Six particles with a linear potential in two dimensions: the lowest level of each permutation symmetry

Six particles of equal mass move in the two-dimensional continuum at zero total momentum, with H = Σpᵢ²/2m + Σv(rᵢⱼ) over 15 pairs and v(r) = r. Units are ħ = m = 1. Functions of their positions are sorted by Young diagrams, from the symmetric [6] to the antisymmetric [1,1,1,1,1,1]. Bound the bottom E of the spectrum for each diagram. Which orderings follow?

Bounds and ranges are rounded outwards (lower ends down, upper ends up). Gaps come from the printed numbers.

Pairs. At zero total momentum H is the sum over pairs of ap² + v with a = 2/6 (Hall–Post), so an even pair is above that operator's lowest even level, and an odd pair above its lowest odd one. These are at least 1.204 and 1.991. On average, even pairs outnumber odd ones by the diagram's content, Σ(column − row).
Stars. H is also half the sum, over each choice of a central particle, of the others moving independently around it in ap² + v with a = 1/5 (Lévy-Leblond). They must fill its levels as if each column of the diagram were one kind of fermion. Let Fₙ be the sum of the lowest n states; labels such as 1p count the levels within a partial wave. A column of length n then contributes [(6 − n)Fₙ + nFₙ₋₁]/2. The lowest states are at or above 1.015 (1s), 1.679 (1p ×2), 2.146 (2s) and 2.232 (1d ×2).
diagram | content | even, odd pairs | pairs: E ≥
[6] | 15 | 15, 0 | 18.06
[5,1] | 9 | 12, 3 | 20.42
[4,2] | 5 | 10, 5 | 21.99
[4,1,1] | 3 | 9, 6 | 22.78
[3,3] | 3 | 9, 6 | 22.78
[3,2,1] | 0 | 7.5, 7.5 | 23.96
[3,1,1,1] | −3 | 6, 9 | 25.14
[2,2,2] | −3 | 6, 9 | 25.14
[2,2,1,1] | −5 | 5, 10 | 25.93
[2,1,1,1,1] | −9 | 3, 12 | 27.50
[1,1,1,1,1,1] | −15 | 0, 15 | 29.86
Stars beat pairs for none of these; for [1,1,1,1,1,1] they give 3 F₅ ≥ 26.25.

Upper bounds come from one determinant for each column, a product that has exactly that symmetry because the columns fill nested sets of oscillator orbitals, the lowest being exp(−r²/2s), filled in the order x, y, xx, xy, …. With Q quanta, their internal kinetic energy is (Q + 5)/2s, and their potential energy is a sum of Talmi integrals Iₖ, the means of v in the densities r²ᵏ exp(−r²/2s). As v is concave in r², any tangent α + λr² lies above it, and that solvable problem bounds E from the same side (envelope theory). The gap to the best lower bound is relative to the trial state's kinetic energy.
diagram | Q | ⟨V⟩ | s | E ≤ | envelope: E ≤ | gap
[6] | 0 | 15I₀ | 0.414 | 18.14 | 19.66 | 1.3%
[5,1] | 1 | 12I₀ + 3I₁ | 0.438 | 20.54 | 22.20 | 1.8%
[4,2] | 2 | (39/4)I₀ + (9/2)I₁ + (3/4)I₂ | 0.46 | 22.83 | 24.60 | 11%
[4,1,1] | 2 | 9I₀ + 6I₁ | 0.458 | 22.91 | 24.60 | 1.7%
[3,3] | 3 | (33/4)I₀ + (9/2)I₁ + (9/4)I₂ | 0.48 | 25.03 | 26.89 | 27%
[3,2,1] | 3 | 7I₀ + 7I₁ + I₂ | 0.477 | 25.16 | 26.89 | 14%
[3,1,1,1] | 4 | (23/4)I₀ + (35/4)I₁ − (7/4)I₂ + (9/4)I₃ | 0.497 | 27.19 | 29.09 | 23%
[2,2,2] | 4 | 5I₀ + 8I₁ + 2I₂ | 0.493 | 27.39 | 29.09 | 25%
[2,2,1,1] | 5 | (69/16)I₀ + (153/16)I₁ − (33/16)I₂ + (51/16)I₃ | 0.512 | 29.29 | 31.21 | 34%
[2,1,1,1,1] | 6 | (21/8)I₀ + (93/8)I₁ − (33/8)I₂ + (39/8)I₃ | 0.526 | 31.36 | 33.25 | 37%
[1,1,1,1,1,1] | 8 | 15I₁ − 9I₂ + 9I₃ | 0.552 | 35.35 | 37.17 | 47%

What follows. The bounds order 44 of the 55 pairs of diagrams, through chains of these steps: [6] is below [5,1]; [5,1] is below [4,2], [4,1,1] and [3,3]; [4,2] and [4,1,1] are below [3,2,1], [3,1,1,1] and [2,2,2]; [3,3] is below [3,1,1,1], [2,2,2] and [2,2,1,1]; [3,2,1] is below [2,2,1,1] and [2,1,1,1,1]; [3,1,1,1] and [2,2,2] are below [2,1,1,1,1] and [1,1,1,1,1,1]; and more. The step from [6] to [5,1] costs between 2.28 and 2.48.